Onsager's lower bound for the promethium atom

The promethium atom has 61 electrons and a fixed nucleus, with H = Σᵢ(−½∇ᵢ² − 61/rᵢ) + W (continuum, nonrelativistic, atomic units), where W sums 1/rᵢⱼ over 1830 pairs. Bound its lowest energy E by replacing W with a one-electron potential.

Bounds are rounded outwards (lower ones down, upper ones up). Gaps and percentages come from the printed numbers.

The Hartree–Fock determinant [Xe] 4f⁵ 6s² ⁶H° gives E ≤ −9655. Its repulsion, 3591, is a spherical Hartree energy of 3809 less X = 218 for exchange and self-interaction. Dropping W leaves hydrogenic shells with 2, 8, 18, 32 and 1 electrons, so E ≥ −61²(2/2 + 8/8 + 18/18 + 32/32 + 1/50) ≥ −14959.

Smear each electron into a unit cloud ∝ exp(−|x − xᵢ|²/s²). By Newton's theorem two clouds repel by at most 1/rᵢⱼ, and the 61 clouds minus any screening charge σ have positive Coulomb energy, a square that we drop. If σ is a sum of Gaussians with charges q and radii a,

W ≥ Σᵢu(rᵢ) − D,  u(r) = Σq erf(r/√(a² + s²))/r − 1/(√(2π)s),  D = ΣΣqq′/√(π(a² + a′²)).

The electrons are now independent, so E is at least the sum of the 61 lowest levels of −½∇² − 61/r + u, less D. One Gaussian, with q = 44.4, a = 0.24 and s = 0.076, makes u = 44.4 erf(r/√0.063376)/r − 1/(0.076√(2π)) and D = 44.4²/(0.24√(2π)) ≤ 3276.92. Sturm counts bound the levels from below, per electron: 1s² −1667.58, 2s² −282.48, 2p⁶ −279.43, 3s² −60.54, 3p⁶ −56.07, 3d¹⁰ −45.96, 4s² −23.89, 4p⁶ −22.05, 4d¹⁰ −18.47, 5s² −15.11, 5p⁶ −14.35, 4f⁷ −14.01, so E ≥ −7072.97 − 3276.92 ≥ −10350.

Mean radii run from 0.025 to 4.9, so let each electron take, at each r, the allowed s that makes u largest. Each row refits the parameters (the first four rows start from the later ones), and its gap is measured from −9655.

Gaussians in σ | total charge | allowed widths | E ≥ | gap | gap/X | seconds
1 | 44.4 | 0.076 | −10350 | 695 | 3.19 | 0.6
5 | 59.9 | 0.063 | −10114 | 459 | 2.11 | 1
5 | 59.8 | 0.04, 0.15 | −9953 | 298 | 1.37 | 1
5 | 60.2 | 0.029, 0.07, 0.21 | −9907 | 252 | 1.16 | 1
1 | 44.6 | all | −10197 | 542 | 2.49 | 0.5
2 | 54.8 | all | −9908 | 253 | 1.16 | 0.7
3 | 57.8 | all | −9871 | 216 | 0.991 | 2
4 | 60.5 | all | −9866 | 211 | 0.968 | 3
5 | 60.4 | all | −9864 | 209 | 0.959 | 3

Of the first row's gap, more Gaussians alone remove 34%, free widths alone 22%, and both 70%.

With the single width 0.063, (q, a) = (1, 0.062), (5.9, 0.086), (16.9, 0.18), (23.8, 0.54), (12.3, 1.7) gives D ≤ 3497.05 and, per electron, the lower bounds 1s² −1636.67, 2s² −267.10, 2p⁶ −260.22, 3s² −61.31, 3p⁶ −56.34, 3d¹⁰ −44.96, 4s² −16.96, 4p⁶ −14.95, 4d¹⁰ −10.98, 5s² −7.79, 5p⁶ −7.22, 6s² −6.50, 6p⁵ −6.45, so E ≥ −6616.69 − 3497.05 ≥ −10114.

The last row's (q, a) = (1.8, 0.025), (6.2, 0.073), (16.2, 0.19), (23, 0.53), (13.2, 1.3) gives D ≤ 3810.95 (the unrounded sum of self-energies near 51.7, 210, 551, 398, 53.5 and cross terms near 163, 172, 88.0, 20.6, 557, 301, 70.9, 747, 184, 244). At a few radii, with one term for each Gaussian and the smeared electron's self-energy last, adding the terms as rounded:

r | best s | u(r) | screened charge 61 − ru
0.01 | 0.017 | 65 + 93 + 96 + 49 + 11 − 23 = 291 | 58.1
0.03 | 0.021 | 48 + 88 + 95 + 49 + 11 − 19 = 272 | 52.8
0.1 | 0.042 | 17.9 + 56.2 + 86.3 + 48.2 + 11.4 − 9.5 = 210.5 | 40.0
0.3 | 0.10 | 6.0 + 20.7 + 51.4 + 43.6 + 11.2 − 4.0 = 128.9 | 22.3
1 | 0.32 | 1.80 + 6.20 + 16.20 + 22.49 + 9.36 − 1.25 = 54.80 | 6.2
3 | 1.2 | 0.60 + 2.07 + 5.40 + 7.66 + 4.33 − 0.33 = 19.73 | 1.8
10 | 4.4 | 0.180 + 0.619 + 1.618 + 2.297 + 1.317 − 0.091 = 5.940 | 1.6

Its lowest levels, beside those of the bare nucleus:

subshell | electrons | −61²/2n² | level ≥ | running sum
1s | 2 | −1861 | −1583.69 | −3167.38
2s | 2 | −465 | −251.98 | −3671.34
2p | 6 | −465 | −240.37 | −5113.56
3s | 2 | −207 | −55.22 | −5224.00
3p | 6 | −207 | −49.89 | −5523.34
3d | 10 | −207 | −39.66 | −5919.94
4s | 2 | −116 | −10.79 | −5941.52
4p | 6 | −116 | −8.69 | −5993.66
4d | 10 | −116 | −4.89 | −6042.56
5s | 2 | −74.4 | −1.42 | −6045.40
5p | 6 | −74.4 | −0.88 | −6050.68
4f | 7 | −116 | −0.29 | −6052.71

So E ≥ −6052.71 − 3810.95 ≥ −9864, and the gap of 209 is 2.2% of the upper bound's size and 5.8% of the repulsion. Compared with the determinant, the lowest filling has 2 more in 4f, with 2 fewer in 6s. Deleting each Gaussian in turn, without refitting, costs 66, 362, 1016, 654 and 77.

Evaluating each step in the determinant splits the gap (uncertified):

source | first row | last row
smearing | 269 | 90
square: clouds about their spherical mean | 187 | 115
square: that mean minus σ | 189 | 2
the rest: orbital relaxation, mesh and rounding | 50 | 2

The hole energy, u minus the potential of σ, stands in for exchange. Per electron:

orbital | ⟨r⟩ | s there | exchange | hole energy | ratio
1s | 0.025 | 0.020 | −21.2 | −32.0 | 1.5
2s | 0.11 | 0.045 | −8.51 | −14.8 | 1.7
2p | 0.090 | 0.040 | −8.42 | −16.5 | 2.0
3s | 0.28 | 0.094 | −4.08 | −7.41 | 1.8
3p | 0.27 | 0.091 | −3.94 | −7.74 | 2.0
3d | 0.24 | 0.082 | −3.72 | −8.10 | 2.2
4s | 0.62 | 0.20 | −1.96 | −3.60 | 1.8
4p | 0.64 | 0.20 | −1.80 | −3.55 | 2.0
4d | 0.69 | 0.22 | −1.47 | −3.31 | 2.3
4f | 0.92 | 0.29 | −1.06 | −2.51 | 2.4
5s | 1.5 | 0.52 | −0.617 | −1.33 | 2.2
5p | 1.8 | 0.64 | −0.477 | −1.15 | 2.4
6s | 4.9 | 2.1 | −0.108 | −0.290 | 2.7

Summed over the determinant's electrons, hole energies overshoot exchange by 22, 61, 73, 39, 5.5 and 0.36 in shells n = 1, 2, 3, 4, 5 and 6. The Thomas–Fermi energy −0.768745 × 61^(7/3) = −11260 is provably too low, and with Scott's term 61²/2 it becomes −9400, which is provably too high. The gap is 1244 times the 6s orbital's binding energy, 0.168, far too coarse for ionization energies.